Relaxation rate of a facilitated spin chain with a softened constraint

In equilibrium the sites of an infinite chain independently hold 0 or 1, with probabilities 1/4 and 3/4. Site i is redrawn at rate 1 if at least one of the sets {i − 2, i + 1}, {i − 2, i + 2} and {i − 1, i + 2} holds only 1's, and at rate 1/10 otherwise. Bound the generator's gap Δ.

All bounds are rounded outwards (lower ones down, upper ones up). The percentage width comes from the printed bounds, as does the percentage after “at least”, which is rounded down.

Minus the generator is H = Σhᵢ, where hᵢ = g(1 − average over site i), and the rate g depends on the context, which is written with a dot for that site. Comparison with independent sites gives Δ ≥ 1/10.

On 2 free sites (in parentheses) between fixed ones, the slowest blocks of H are
00(00,01,10,11)00 (and 2 more with this spectrum): [[6,−3,−3,0], [−1,4,0,−3], [−1,0,4,−3], [0,−1,−1,2]]/40, eigenvalues 0, 1/10 (×2), 1/5
00(00,01,10,11)01 (and 3 more with this spectrum): [[6,−3,−3,0], [−1,4,0,−3], [−1,0,31,−30], [0,−1,−10,11]]/40, characteristic polynomial x(10x − 1)(400x² − 480x + 71), eigenvalues 0, 1/10, (12 − √73)/20, (12 + √73)/20
01(00,01,10,11)01 (and 1 more with this spectrum): [[33,−30,−3,0], [−10,13,0,−3], [−1,0,31,−30], [0,−1,−10,11]]/40, eigenvalues 0, 1/10, 1, 11/10
10(00,01,10,11)01: [[6,−3,−3,0], [−1,31,0,−30], [−1,0,31,−30], [0,−10,−10,20]]/40, characteristic polynomial x(40x − 31)(40x² − 57x + 8), eigenvalues 0, (57 − √1969)/80, 31/40, (57 + √1969)/80

On 3 free sites, the slowest blocks of H are
00(000,001,010,011,100,101,110,111)00: [[9,−3,−3,0,−3,0,0,0], [−1,7,0,−3,0,−3,0,0], [−1,0,7,−3,0,0,−3,0], [0,−1,−1,5,0,0,0,−3], [−1,0,0,0,7,−3,−3,0], [0,−1,0,0,−1,5,0,−3], [0,0,−1,0,−1,0,5,−3], [0,0,0,−1,0,−1,−1,3]]/40, eigenvalues 0, 1/10 (×3), 1/5 (×3), 3/10
00(000,001,010,011,100,101,110,111)01 (and 1 more with this spectrum): [[9,−3,−3,0,−3,0,0,0], [−1,7,0,−3,0,−3,0,0], [−1,0,34,−30,0,0,−3,0], [0,−1,−10,14,0,0,0,−3], [−1,0,0,0,34,−30,−3,0], [0,−1,0,0,−10,14,0,−3], [0,0,−1,0,−1,0,32,−30], [0,0,0,−1,0,−1,−10,12]]/40, characteristic polynomial x(10x − 1)²(5x − 1)(10x − 11)(8000x³ − 19200x² + 13480x − 2271), eigenvalues 0, 1/10 (×2), 1/5, 0.246, 1.01, …

A short certificate, checked exactly, is M = 0.5{h₁,h₂} + 0.5{h₂,h₃} + {h₁,h₃} + ΣᵢΣ_P aᵢ(P) g(P) Pᵢ ≥ 0, where h = Σg(P) P, with one projector P for each context:
context | g | a₁, a₂, a₃ | g − Σa
00·00, 00·10, 01·00 | 1/10 | 0, 0, −0.02 | 0.12
00·01 | 1/10 | 0, 0.1, −0.12 | 0.12
00·11 | 1/10 | 0.05, 0, −0.07 | 0.12
01·01 | 1 | 0.4, 0.2, 0.28 | 0.12
01·10 | 1/10 | 0, 0.01, −0.03 | 0.12
01·11 | 1 | 0.4, 0.15, 0.33 | 0.12
10·00 | 1/10 | −0.1, 0.1, −0.02 | 0.12
10·01 | 1 | 0.3, 0.25, 0.33 | 0.12
10·10 | 1 | 0.25, 0.15, 0.48 | 0.12
10·11 | 1 | 0.4, 0.4, 0.08 | 0.12
11·00 | 1/10 | −0.1, 0, 0.08 | 0.12
11·01 | 1 | 0.1, 0.45, 0.33 | 0.12
11·10 | 1 | 0.3, 0.15, 0.43 | 0.12
11·11 | 1 | 0.6, −0.2, 0.48 | 0.12
The anticommutators have total weight 1 at each distance up to 2, as in H², and farther terms commute and have products ≥ 0. So the translates of M add up to at most H² − 0.12H, and Δ ≥ 0.12.

Upper bounds. A test function Σₓe^(ikx)uₓ gives Δ ≤ f/S, its Dirichlet form over its variance, per site. Below, [w] is 1 where the string w occurs and 0 elsewhere. For u = [0000] at k = 0, f sums probability × rate × |change|² over one direction of each move that contributes: 000(1→0)000 3/16384 × 1/40 × 16; 000(1→0)001 9/16384 × 1/40 × 9; 000(1→0)01 9/4096 × 1/40 × 4; 000(1→0)1 9/1024 × 1/40 × 1; 100(1→0)000 9/16384 × 1/40 × 9; 100(1→0)001 27/16384 × 1/40 × 4; 100(1→0)01 27/4096 × 1/40 × 1; 10(1→0)000 9/4096 × 1/40 × 4; 10(1→0)001 27/4096 × 1/40 × 1; 1(1→0)000 9/1024 × 1/40 × 1. S is the Fourier sum of the covariances at all distances, and both come from unrounded values. The best few distinct bounds from each length of string, with k the best multiple of π/2 or π/3 for each u:
u | mean | covariance at distance 0, 1, … | k | S | f | Δ ≤
[0] | 1/4 | 3/16 | 0 | 3/16 | 165/1024 | 55/64
[01] | 3/16 | 39/256, −9/256 | π | 57/256 | 69/320 | 92/95
[11] | 9/16 | 63/256, 27/256 | 0 | 117/256 | 927/2048 | 103/104
[000] | 1/64 | 63/4096, 15/4096, 3/4096 | 0 | 99/4096 | 441/40960 | 49/110
[010] | 3/64 | 183/4096, −9/4096, 27/4096 | π | 255/4096 | 2577/40960 | 859/850
[0000] | 1/256 | 255/65536, 63/65536, 15/65536, 3/65536 | 0 | 417/65536 | 111/65536 | 37/139
[00001] | 3/1024 | 0.00292, −9/1048576, −9/1048576, −9/1048576, … | 0 | 0.00285 | 0.000806 | 0.283
[100001] | 9/4096 | 0.00219, −4.83×10⁻⁶, −4.83×10⁻⁶, −4.83×10⁻⁶, … | π/3 | 0.002209 | 0.0007692 | 0.349
Optimizing u on 2, 3, 7, 9 sites (2, 4, 64, 256 parameters, 0.6 s) gives Δ ≤ 0.830, 0.375, 0.2488, 0.2487 at k = 0.

Lower bounds. Let εₘ be the least nonzero level of m consecutive terms with the worst fixed boundary. Terms more than 2 apart commute, so their products are ≥ 0, and ‖h‖ ≤ 1. Squaring the block and adding its translates, as Knabe did, then gives Δ ≥ (mεₘ − 2²)/(m − 2), which no length below makes positive. More flexibly, a semidefinite program makes Σᵢⱼhᵢhⱼ/(m − |i − j|) − γΣhᵢ/m + Y⊗1 − 1⊗Y ≥ 0 on the block, where Y acts on the excited states of m − 1 terms, within each class of strings that they connect. Over all translates Y cancels and only distant products are missing, so H² ≥ γH and Δ ≥ γ.
m | largest matrix | εₘ ≥ | that boundary | unknowns in Y | γ | seconds
3 | 8 | 1/10 | 00…00 | 96 | 0.176 | 0.09
4 | 16 | 1/10 | 00…00 | 448 | 0.207 | 0.2
5 | 32 | 1/10 | 00…00 | 1920 | 0.2469 | 3
6 | 64 | 1/10 | 00…00 | 7936 | 0.2475 | 100
7 | 128 | 0.099999 | 00…00 | – | not run | 0.1
8 | 256 | 0.099999 | 00…00 | – | not run | 0.7

What mattered at m = 5. Each version of that inequality is limited by a worst block state (uncertified), whose products at distance 0, 1, … add up to about the best γ, in units of its energy. With Y = 0 it has 50, ≈0, ≈0, ≈0, 50% of its energy on successive terms (averaged over degenerate states), whereas Y forces equal shares.
version | % of its energy in the leading contexts | products by distance | γ
Y = 0 | 00·11: 28.1, 11·00: 28.1, 00·01: 9.4, 00·10: 9.4, the rest: 25.0 | 0.1000, ≈0, ≈0, ≈0, ≈0 | 0.0999
no products beyond distance 2 | 01·10: 33, 00·10: 13, 01·00: 13, 00·00: 9, the rest: 32 | 0.264, −0.031, −0.033 | 0.200
full | 00·01: 21, 10·00: 21, 00·00: 20, 00·11: 10, the rest: 28 | 0.171, 0.048, 0.006, 0.017, 0.006 | 0.2469

So 0.2475 ≤ Δ ≤ 0.2487, a width of 0.48% of the upper bound. The level ε₈ ≤ 0.100001, with 50, ≈0, ≈0, ≈0, ≈0, ≈0, ≈0, 50% of its energy on successive terms (averaged over its degenerate states), lies at least 59% below Δ: the ends put it inside the bulk gap.